The best order of 5 unequal screened charges in a quartic well

5 classical particles move on the x axis: 2 of kind A (charge q = 1, trap energy 0.25x⁴), 1 of kind B (charge q = 2, trap energy 0.5x⁴), 1 of kind C (charge q = 3, trap energy 0.75x⁴) and 1 of kind D (charge q = 6, trap energy 1.5x⁴). A pair at distance r adds qq′ exp(−r)/r. Find the order in the ground state, and enclose its energy E₀.

Bounds, including the cost of other orders, are rounded outwards (lower ones down, upper ones up), and the closest rival's energy down and its slack up. Percentages come from the printed bounds.

In a fixed order each pair energy is convex in x′ − x, so it lies above its tangent at trial positions, a constant force qq′ e⁻ʳ(1 + r)/r². The particles then decouple. With G the net force on one from the others, minimizing qx⁴/4 − Gx gives E ≥ E_trial − Σ [qx⁴/4 − Gx + ¾(G⁴/q)^(1/3)] for that whole order. Take ACBDA at −1.787, −1.079, −0.236, 0.861, 1.784. For each later particle, a row gives the distance, the pair energy and the force on that particle.
A₁ | 0.708, 2.087409, 5.0357 | 1.551, 0.273418, 0.4497 | 2.648, 0.160406, 0.221 | 3.571, 0.007877, 0.0101
C₂ | 0.843, 3.063469, 6.6975 | 1.94, 1.333336, 2.0206 | 2.863, 0.059829, 0.0807
B₃ | 1.097, 3.652192, 6.9814 | 2.02, 0.131342, 0.1964
D₄ | 0.923, 2.58283, 5.3811
particle | G | qx³ | slack
A₁ | −5.7165 | −5.7066 | 5.2×10⁻⁶
C₂ | −3.7631 | −3.7686 | 1.5×10⁻⁶
B₃ | −0.0306 | −0.0263 | 2.7×10⁻⁵
D₄ | 3.8419 | 3.8297 | 5.6×10⁻⁶
A₅ | 5.6683 | 5.6779 | 4.8×10⁻⁶
The rows' pair energies sum to 2.52911 + 4.456634 + 3.783534 + 2.58283, and the trap adds 6.924205. The minimum for ACBDA is therefore in [20.27626, 20.27632].

trial for ACBDA | lower | upper | gap/E₀
equal spacing 0.9 from −1.9, matched to the equilibrium | 13.6 | 21.2 | 37%
equilibrium rounded to 0.1 | 19.76 | 20.34 | 2.9%
equilibrium rounded to 0.01 | 20.236 | 20.277 | 0.20%
equilibrium rounded to 0.001 | 20.276267 | 20.276313 | 0.00023%

The closest rival, ADACB, taken at −1.786, −0.865, 0.064, 0.776, 1.599, has the unbalanced forces 0.0048, −0.0071, −0.0074, 0.0246, −0.0134, so it can't go below its energy less its slack, 20.3532 − 0.0016 = 20.3516. Certifying all 30 orders (up to reflection) at their equilibria, in interval arithmetic, took 0.04 s. The table has the lowest 14 and the highest two.
rank | order | spacings | E, at least
1 | ACBDA | 0.71, 0.84, 1.10, 0.92 | 20.276307
2 | ADACB | 0.92, 0.93, 0.71, 0.82 | 20.3532
3 | ACBAD | 0.70, 0.81, 0.60, 0.89 | 20.425
4 | ADABC | 0.92, 0.91, 0.60, 0.81 | 20.435
5 | ABCDA | 0.61, 0.83, 1.23, 0.92 | 20.469
6 | ACABD | 0.70, 0.66, 0.59, 1.05 | 20.499
7 | ABCAD | 0.60, 0.80, 0.71, 0.91 | 20.528
8 | ADBAC | 0.92, 1.08, 0.59, 0.67 | 20.539
9 | BCAAD | 0.80, 0.67, 0.47, 0.88 | 20.604
10 | AACBD | 0.47, 0.65, 0.84, 1.07 | 20.617
11 | ADCAB | 0.92, 1.22, 0.68, 0.58 | 20.631
12 | ACADB | 0.71, 0.71, 0.93, 1.04 | 20.650
13 | BACAD | 0.57, 0.66, 0.70, 0.90 | 20.710
14 | CBAAD | 0.79, 0.57, 0.46, 0.87 | 20.740
29 | AABDC | 0.47, 0.57, 1.08, 1.17 | 21.230
30 | BAADC | 0.57, 0.45, 0.90, 1.16 | 21.32
The first equilibrium's energy is at most 20.276308. So 20.276307 ≤ E₀ ≤ 20.276308, and the ground state is ACBDA. Any inequivalent order costs at least 0.076 more, about 0.37% of E₀.